Heat-bath dynamics of sequences of 4 letters with forbidden neighbours

Each site of an infinite chain holds one of a, b, c, d. There may be no string bd, ca, cc, cd, da or dd. All allowed configurations have equal weight. At rate 1 each site is redrawn given all the others. Bound the generator's gap Δ in equilibrium.

All bounds are rounded outwards (lower ones down, upper ones up). The percentage width comes from the printed bounds.

Minus the generator is H = Σhᵢ, with projectors hᵢ = 1 − (conditional average over site i). In each context, with a dot for that site, the odds of a:b:c:d are
1:1:0:0 in a·a b·a b·c
1:1:1:1 in a·b
1:1:0:1 in a·c
1:1:1:0 in b·b
0:1:1:0 in d·b
Elsewhere its value is forced.
The moves connect all fillings of 3 or more sites, so only constants are invariant.

H² is H plus anticommutators, and only nearby ones can be negative. They obey {hᵢ,hⱼ} ≥ −c(hᵢ + hⱼ), with c the largest canonical correlation below 1 between the two sites, given the rest. The leading cases, one for each nonzero value:
context | joint weights | c²
a··a | [[1,1,0,0], [1,1,0,0], [0,1,0,0], [0,1,0,0]] | 1/4
a··c | [[1,1,0,1], [1,1,0,0], [0,1,0,0], [0,1,0,0]] | (8x − 1)(3x − 1) = 0, x = 1/3
b··a | [[1,1,0,0], [1,1,0,0], [0,1,0,0], [0,0,0,0]] | 1/6
So c ≤ 0.578: H² ≥ (1 − 2c)H has coefficient −0.156 and fails.

The transfer matrix on a, b, c, d is [[1,1,1,1], [1,1,1,0], [0,1,0,0], [0,1,1,0]]. From x⁴ − 2x³ − x² − x − 1 = 0 its top eigenvalue is 2.592, with left vector (1, 1.592, 1.149, 0.3858) and right (1, 0.8290, 0.3198, 0.4432). Unrounded, these give P(aa) = 0.13498, P(ab) = 0.11190, P(ac) = 0.04317, P(ad) = 0.05982, P(ba) = 0.21489, P(bb) = 0.17814, P(bc) = 0.06873, P(cb) = 0.12855, P(db) = 0.04317, P(dc) = 0.01665.

Upper bounds. A test function Σₓe^(ikx)uₓ gives Δ ≤ f/S, its Dirichlet form over its variance, per site. Below, [w] is 1 where the string w occurs and 0 elsewhere. For u = [b] − [c] at k = π, f sums probability × rate × |change|² over one direction of each move that contributes: (d→b)b 0.0432 × 1/4 × 1; (d→b)c 0.0167 × 1/3 × 1; (d→c)b 0.0432 × 1/4 × 1; a(b→a)a 0.0521 × 1/2 × 1; a(b→a)b 0.0432 × 1/4 × 1; a(b→a)c 0.0167 × 1/3 × 1; a(c→a) 0.0432 × 1/4 × 1; a(c→b) 0.0432 × 1/4 × 4; b(b→a)a 0.0829 × 1/2 × 1; b(b→a)b 0.0687 × 1/3 × 1; b(b→a)c 0.0265 × 1/2 × 1; b(c→a) 0.0687 × 1/3 × 1; b(c→b) 0.0687 × 1/3 × 4; d(c→b) 0.0167 × 1/2 × 4. S is the Fourier sum of the covariances at all distances, and both come from unrounded values. The best few distinct bounds from each length of string, with k the best multiple of π/2 or π/3 for each u:
u | mean | covariance at distance 0, 1, … | k | S | f | Δ ≤
[b] | 0.462 | 0.249, −0.0351, −0.00704 | π | 0.3101 | 0.1784 | 0.576
[c] | 0.129 | 0.112, −0.0165, 0.00261 | π | 0.1551 | 0.08652 | 0.558
[b] − [c] | 0.333 | 0.479, −0.130, 0.0117 | π | 0.775 | 0.349 | 0.451
[c] − [d] | 0.0687 | 0.184, −0.0214, 0.00798 | π | 0.253 | 0.152 | 0.601
[ad] | 0.0598 | 0.0562, −0.00358, −0.00358 | π/2 | 0.0643 | 0.0435 | 0.677
[cb] | 0.129 | 0.112, −0.0165, 0.00261 | π | 0.1551 | 0.08652 | 0.558
Optimizing u on 2, 3, 4, 5 sites (6, 15, 40, 104 parameters, 0.1 s) gives Δ ≤ 0.377, 0.3655, 0.3644, 0.36421 at k = π/2.

Lower bounds. Let εₘ be the least nonzero level of m consecutive terms with the worst fixed boundary. Terms more than 1 apart commute, so their products are ≥ 0, and ‖h‖ ≤ 1. Squaring the block and adding its translates, as Knabe did, then gives Δ ≥ (mεₘ − 1)/(m − 1). Gosset and Mozgunov's weights j(m + 1 − j) on the terms give (28/27)(ε₆ − 3/28) at m = 6. A semidefinite program also finds a γ for which H² − γH splits into positive m-term pieces and positive distant products, so Δ ≥ γ.
m | largest matrix | εₘ ≥ | that boundary | Knabe | Gosset–Mozgunov | unknowns in the program | γ | seconds
2 | 10 | 0.4226 | a…c | none | none | 16 | 0.187 | 0.07
3 | 25 | 0.3499 | d…c | 0.0248 | 0.0693 | 153 | 0.338 | 0.2
4 | 65 | 0.3693 | a…c | 0.159 | 0.201 | 1152 | 0.3591 | 1
5 | 169 | 0.3638 | a…c | 0.204 | 0.241 | 8105 | 0.36330 | 83
6 | 438 | 0.3654 | b…c | 0.238 | 0.267 | – | not run | 0.4

So 0.36330 ≤ Δ ≤ 0.36421, a width of 0.25% of the upper bound.